At which order in the interaction does each density-matrix bound fail? HOS⁻, (8e, 6o)

The model geometry is Cs, with these bond lengths in Å: S–O 1.80; O–H 0.96. Angle: H–O–S 100°. H is the Coulomb Hamiltonian of 8 electrons in the 6 active orbitals of a ¹A′ CASSCF/def2-TZVP solution, with 9 inner orbitals (7 a′, 2 a″) kept full. The orbitals listed are the canonical Hartree–Fock orbitals of this H. This finite model is defined by its integrals in double precision, and its lower bounds say nothing about the continuum.

Orbitals (Cs labels; main atomic weights):
1 (a′): mainly s; O 2s 76%, H 1s 14%
2 (a′): σ(O–H); O 2p 69%, H 1s 20%
3 (a′): σ(S–O); O 2p 75%, S 3p 22%
4 (a″): O 2pπ
5 (a′): σ*(S–O); S 3p 54%, O 2p 24%, non-valence 14%
6 (a′): σ*(O–H); H 1s 57%, O 2p 23%, non-valence 12%

The determinant Φ with occupations |222200⟩ lies at −472.9831 hartree. E is H's lowest singlet eigenvalue, in millihartree (mEh) from there, and −E will be called the correlation energy. Now let F be Φ's Fock operator and H(λ) = F + λ(H − F), with integrals again in double precision. E(λ) is its lowest singlet eigenvalue minus ⟨Φ|H(λ)|Φ⟩. How do the lower bounds on E(λ)/λ² depend on λ?

Energy bounds are rounded outwards (lower ones down, upper ones up). The gaps and percentages that follow come from the printed numbers, and are rounded up where marked ≤.

⟨H⟩ is linear in the one- and two-electron density matrices (the moments), so its minimum under conditions that every state obeys is a lower bound, here certified in interval arithmetic. The minimizing moments are called the optimum. With annihilators a, occupations n = a†a and their total N, ⟨B†B⟩ ≥ 0 for any linear combination B of monomials aa (D), a†a† (Q) or a†a (G). For aaa (T1) or a†aa (T2), the three-electron terms cancel in ⟨B†B + BB†⟩ ≥ 0. The moments are spin-invariant, and obey the sum rules ⟨X(N − 8)⟩ = ⟨XS_z⟩ = 0 for X = 1 or a†a.

The orbital energies are −1088, −412, −317, −262, 711, 954 mEh. As λ → 0, E/λ² tends to the MP2 energy. In it, moving electrons i,j → a,b gives −c(x² + y² − xy)/Δ, with the repulsion integrals x = (i,a|j,b) and y = (i,b|j,a), the rise Δ in orbital energies, and c = 1, 2 or 4 orderings of the indices. The largest terms are:
3,3 → 5,5: (3,5|3,5) = 162, so −162²/2056 = −12.8
2,3 → 5,6: (2,5|3,6) = −1 and (2,6|3,5) = −84, so −4×(1² + 84² − 1×84)/2394 = −11.7
2,2 → 6,6: (2,6|2,6) = 163, so −163²/2732 = −9.7
1,3 → 5,6: (1,5|3,6) = −23 and (1,6|3,5) = −54, so −4×(23² + 54² − 23×54)/3070 = −2.9
1,2 → 6,6: (1,6|2,6) = 70, so −2×70²/3408 = −2.9
1,1 → 6,6: (1,6|1,6) = 90, so −90²/4084 = −2.0
2,3 → 5,5: (2,5|3,5) = −45, so −2×45²/2151 = −1.9
From unrounded integrals, all terms add up to −50.30 (uncertified).

Bounds on E/λ², from above by the numerically exact full-CI state Ψ, with each gap as a share of that correlation energy. Pauli caps each spin orbital at one electron, and – was not solved.
λ | weight of Φ | upper | D+Pauli | DQ | DG | DQG | DQG+T1 | DQG+T1+T2
1/32 | 0.99998 | −50.606 | −55030 (108642%) | −135.2 (167%) | −55.00 (8.7%) | −51.288 (1.3%) | −50.941 (0.66%) | –
1/16 | 0.99992 | −50.914 | −27663 (54233%) | −136.5 (168%) | −55.38 (8.8%) | −51.608 (1.4%) | −51.251 (0.66%) | –
1/8 | 0.9997 | −51.5412 | −14011 (27084%) | −139.1 (170%) | −56.18 (9.0%) | −52.265 (1.4%) | −51.887 (0.67%) | −51.5413 (≤ 0.00020%)
1/4 | 0.9986 | −52.8475 | −7289 (13693%) | −144.5 (173%) | −57.87 (9.5%) | −53.652 (1.5%) | −53.227 (0.72%) | −52.8479 (0.00076%)
1/2 | 0.9938 | −55.7039 | −4040 (7153%) | −156.5 (181%) | −61.79 (11%) | −56.767 (1.9%) | −56.229 (0.94%) | −55.7131 (0.017%)
1 | 0.968 | −62.8446 | −2481 (3848%) | −185.8 (196%) | −73.03 (16%) | −64.98 (3.4%) | −64.002 (1.8%) | −62.9751 (0.21%)
2 | 0.682 | −94.415 | −1742 (1745%) | −312 (230%) | −150.8 (60%) | −99.05 (4.9%) | −97.24 (3.0%) | −95.160 (0.79%)
−1/2 | 0.9958 | −45.9011 | −5583 (12063%) | −116.7 (154%) | −49.61 (8.1%) | −46.587 (1.5%) | −46.316 (0.90%) | −45.9022 (0.0024%)
−1 | 0.986 | −42.1787 | −3071 (7181%) | −103.4 (145%) | −45.66 (8.3%) | −43.021 (2.0%) | −42.764 (1.4%) | −42.1845 (0.014%)
seconds at λ = 1 | – | – | 0.03 | 0.04 | 0.06 | 0.08 | 0.1 | 0.6

If a gap in E goes as λᵖ, then doubling λ multiplies the gap in E/λ² by 2ᵖ⁻².
conditions | λ | p
D+Pauli | 1/32 to 1/16 | 2 + log₂(27612.086/54979.394) = 1.0
DQ | 1/32 to 1/16 | 2 + log₂(85.586/84.594) = 2.0
DG | 1/32 to 1/16 | 2 + log₂(4.466/4.394) = 2.0
DQG | 1/32 to 1/16 | 2 + log₂(0.694/0.682) = 2.0
DQG+T1 | 1/32 to 1/16 | 2 + log₂(0.337/0.335) = 2.0
DQG+T1+T2 | 1/2 to 1 | 2 + log₂(0.1305/0.0092) = 5.8
To judge by these couplings: D+Pauli fails already at first order; DQ, DG, DQG and DQG+T1 get the second-order (MP2) term wrong; DQG+T1+T2 has an error that falls much faster than λ².

An eigenvalue is the least value of a condition's mean square over B with coefficients of norm 1. These are uncertified, like the moments below (– if above −10⁻⁵).
λ | 1/8 | 1/4 | 1/2 | 1 | 2 | −1/2 | −1
G at the DQ optimum | −0.0034 | −0.015 | −0.065 | −0.29 | −1.0 | −0.036 | −0.10
T1 at the DQG optimum | −0.00002 | −0.00007 | −0.00033 | −0.0020 | −0.025 | −0.00015 | −0.00040
T2 at the DQG optimum | −0.00003 | −0.00012 | −0.00054 | −0.0034 | −0.041 | −0.00031 | −0.00084

At λ = 1/4, the DQ optimum violates G, for example on orbitals 2 [σ(O–H)], 3 [σ(S–O)], 5 [σ*(S–O)] and 6 [σ*(O–H)]. Take B₁ = a†₅↑a₃↑, B₂ = a†₃↓a₅↓ and B₃ = a†₂↑a₆↑.
rounded mean of | Ψ | DQ
B₁†B₁ = n₃↑(1−n₅↑) = n₃↑ − n₃↑n₅↑ | 0.9992 | 0.9980
B₂†B₂ = (1−n₃↓)n₅↓ = n₅↓ − n₃↓n₅↓ | 0.0007 | 0.0017
B₃†B₃ = (1−n₂↑)n₆↑ = n₆↑ − n₂↑n₆↑ | 0.0005 | 0.0017
B₁†B₂ = a†₃↑a₅↑a†₃↓a₅↓ = a†₃↑a†₃↓a₅↓a₅↑ | −0.0211 | −0.0432
B₁†B₃ = a†₃↑a₅↑a†₂↑a₆↑ = −a†₂↑a†₃↑a₆↑a₅↑ | 0.0087 | 0.0392
B₂†B₃ = a†₅↓a₃↓a†₂↑a₆↑ = −a†₂↑a†₅↓a₆↑a₃↓ | −0.0003 | 0.0000
For B = B₁ + 9B₂ − 8B₃, the last column gives ⟨B†B⟩ = 0.9980 + 81×0.0017 + 64×0.0017 − 18×0.0432 − 16×0.0392 − 144×0.0000 = −0.1603, against 0.6121 in Ψ.

At λ = 1/4, the DQG optimum violates T1, for example on orbitals 1 [mainly s], 2 [σ(O–H)], 3 [σ(S–O)], 5 [σ*(S–O)] and 6 [σ*(O–H)]. Take B₁ = a₆↓a₆↑a₃↑, B₂ = a₆↓a₆↑a₁↑, B₃ = a₆↓a₅↑a₂↑ and B₄ = a₆↓a₅↑a₁↑ (braces are anticommutators).
rounded mean of | Ψ | DQG
{B₁†, B₁} = n₃↑n₆↑n₆↓ + (1−n₃↑)(1−n₆↑)(1−n₆↓) = 1 − n₃↑ − n₆↑ − n₆↓ + n₃↑n₆↑ + n₃↑n₆↓ + n₆↑n₆↓ | 0.000851 | 0.000810
{B₂†, B₂} = n₁↑n₆↑n₆↓ + (1−n₁↑)(1−n₆↑)(1−n₆↓) | 0.000344 | 0.000336
{B₃†, B₃} = n₂↑n₅↑n₆↓ + (1−n₂↑)(1−n₅↑)(1−n₆↓) | 0.000212 | 0.000216
{B₄†, B₄} = n₁↑n₅↑n₆↓ + (1−n₁↑)(1−n₅↑)(1−n₆↓) | 0.000140 | 0.000162
{B₁†, B₂} = [n₆↑n₆↓ − (1−n₆↑)(1−n₆↓)]a†₃↑a₁↑ = −(1 − n₆↑ − n₆↓)a†₃↑a₁↑ | 0.000089 | 0.000080
{B₁†, B₃} = [n₆↓ + (1−n₆↓)]a†₃↑a†₆↑a₅↑a₂↑ = a†₃↑a†₆↑a₅↑a₂↑ | 0.000389 | 0.000397
{B₁†, B₄} = [n₆↓ + (1−n₆↓)]a†₃↑a†₆↑a₅↑a₁↑ = a†₃↑a†₆↑a₅↑a₁↑ | 0.000177 | 0.000176
{B₂†, B₃} = [n₆↓ + (1−n₆↓)]a†₁↑a†₆↑a₅↑a₂↑ = a†₁↑a†₆↑a₅↑a₂↑ | 0.000094 | 0.000093
{B₂†, B₄} = [n₁↑n₆↓ − (1−n₁↑)(1−n₆↓)]a†₆↑a₅↑ = −(1 − n₁↑ − n₆↓)a†₆↑a₅↑ | 0.000049 | 0.000047
{B₃†, B₄} = [n₅↑n₆↓ − (1−n₅↑)(1−n₆↓)]a†₂↑a₁↑ = −(1 − n₅↑ − n₆↓)a†₂↑a₁↑ | 0.000050 | 0.000032
For B = 2B₁ + B₂ − 4B₃ − 2B₄, the last column gives ⟨B†B + BB†⟩ = 4×0.000810 + 0.000336 + 16×0.000216 + 4×0.000162 + 4×0.000080 − 16×0.000397 − 8×0.000176 − 8×0.000093 − 4×0.000047 + 16×0.000032 = −0.000180, against 0.000268 in Ψ.

At λ = 1/4, the DQG optimum violates T2, for example on orbitals 1 [mainly s], 2 [σ(O–H)], 3 [σ(S–O)], 5 [σ*(S–O)] and 6 [σ*(O–H)]. Take B₁ = a†₃↓a₅↑a₂↑, B₂ = a†₃↓a₆↑a₃↑ and B₃ = a†₁↓a₅↑a₃↑.
rounded mean of | Ψ | DQG
{B₁†, B₁} = n₂↑(1−n₃↓)n₅↑ + (1−n₂↑)n₃↓(1−n₅↑) = n₃↓ − n₂↑n₃↓ + n₂↑n₅↑ − n₃↓n₅↑ | 0.000769 | 0.000737
{B₂†, B₂} = n₃↑(1−n₃↓)n₆↑ + (1−n₃↑)n₃↓(1−n₆↑) | 0.000252 | 0.000232
{B₃†, B₃} = (1−n₁↓)n₃↑n₅↑ + n₁↓(1−n₃↑)(1−n₅↑) | 0.000040 | 0.000041
{B₁†, B₂} = [(1−n₃↓) + n₃↓]a†₂↑a†₅↑a₆↑a₃↑ = a†₂↑a†₅↑a₆↑a₃↑ | 0.000389 | 0.000397
{B₁†, B₃} = [n₅↑ + (1−n₅↑)]a†₁↓a†₂↑a₃↓a₃↑ = a†₁↓a†₂↑a₃↓a₃↑ | 0.000032 | 0.000045
{B₂†, B₃} = −[n₃↑ + (1−n₃↑)]a†₁↓a†₆↑a₅↑a₃↓ = −a†₁↓a†₆↑a₅↑a₃↓ | −0.000017 | −0.000024
For B = B₁ − 2B₂ − 2B₃, the last column gives ⟨B†B + BB†⟩ = 0.000737 + 4×0.000232 + 4×0.000041 − 4×0.000397 − 4×0.000045 − 8×0.000024 = −0.000131, against 0.000117 in Ψ.

At λ = 2, the DQ optimum violates G, for example on orbitals 2 [σ(O–H)], 3 [σ(S–O)], 5 [σ*(S–O)] and 6 [σ*(O–H)]. Take B₁ = a†₃↑a₂↑ and B₂ = a†₅↓a₆↓.
rounded mean of | Ψ | DQ
B₁†B₁ = n₂↑(1−n₃↑) = n₂↑ − n₂↑n₃↑ | 0.160 | 0.066
B₂†B₂ = (1−n₅↓)n₆↓ = n₆↓ − n₅↓n₆↓ | 0.114 | 0.003
B₁†B₂ = a†₂↑a₃↑a†₅↓a₆↓ = a†₂↑a†₅↓a₆↓a₃↑ | 0.072 | 0.595
In the last column the cross term's size exceeds the Cauchy–Schwarz limit √(0.066×0.003) = 0.014. For B = B₁ − B₂, ⟨B†B⟩ = 0.066 + 0.003 − 2×0.595 = −1.121, against 0.130 in Ψ.

At λ = −1, the DG optimum violates Q, for example on orbitals 1 [mainly s], 2 [σ(O–H)] and 6 [σ*(O–H)]. Take B₁ = a†₆↑a†₆↓, B₂ = a†₂↑a†₂↓ and B₃ = a†₁↑a†₁↓.
rounded mean of | Ψ | DG
B₁†B₁ = (1−n₆↑)(1−n₆↓) = 1 − n₆↑ − n₆↓ + n₆↑n₆↓ | 0.9911 | 0.9909
B₂†B₂ = (1−n₂↑)(1−n₂↓) = 1 − n₂↑ − n₂↓ + n₂↑n₂↓ | 0.0027 | 0.0026
B₃†B₃ = (1−n₁↑)(1−n₁↓) = 1 − n₁↑ − n₁↓ + n₁↑n₁↓ | 0.0006 | 0.0009
B₁†B₂ = a₆↓a₆↑a†₂↑a†₂↓ = a†₂↑a†₂↓a₆↓a₆↑ | 0.0479 | 0.0540
B₁†B₃ = a₆↓a₆↑a†₁↑a†₁↓ = a†₁↑a†₁↓a₆↓a₆↑ | 0.0189 | 0.0313
B₂†B₃ = a₂↓a₂↑a†₁↑a†₁↓ = a†₁↑a†₁↓a₂↓a₂↑ | 0.0011 | 0.0004
For B = B₁ − 9B₂ − 8B₃, the last column gives ⟨B†B⟩ = 0.9909 + 81×0.0026 + 64×0.0009 − 18×0.0540 − 16×0.0313 + 144×0.0004 = −0.1561, against 0.2420 in Ψ.

The DQ gap is 12 times the DG gap with repulsion (λ = 1), and 18 times it with attraction (λ = −1).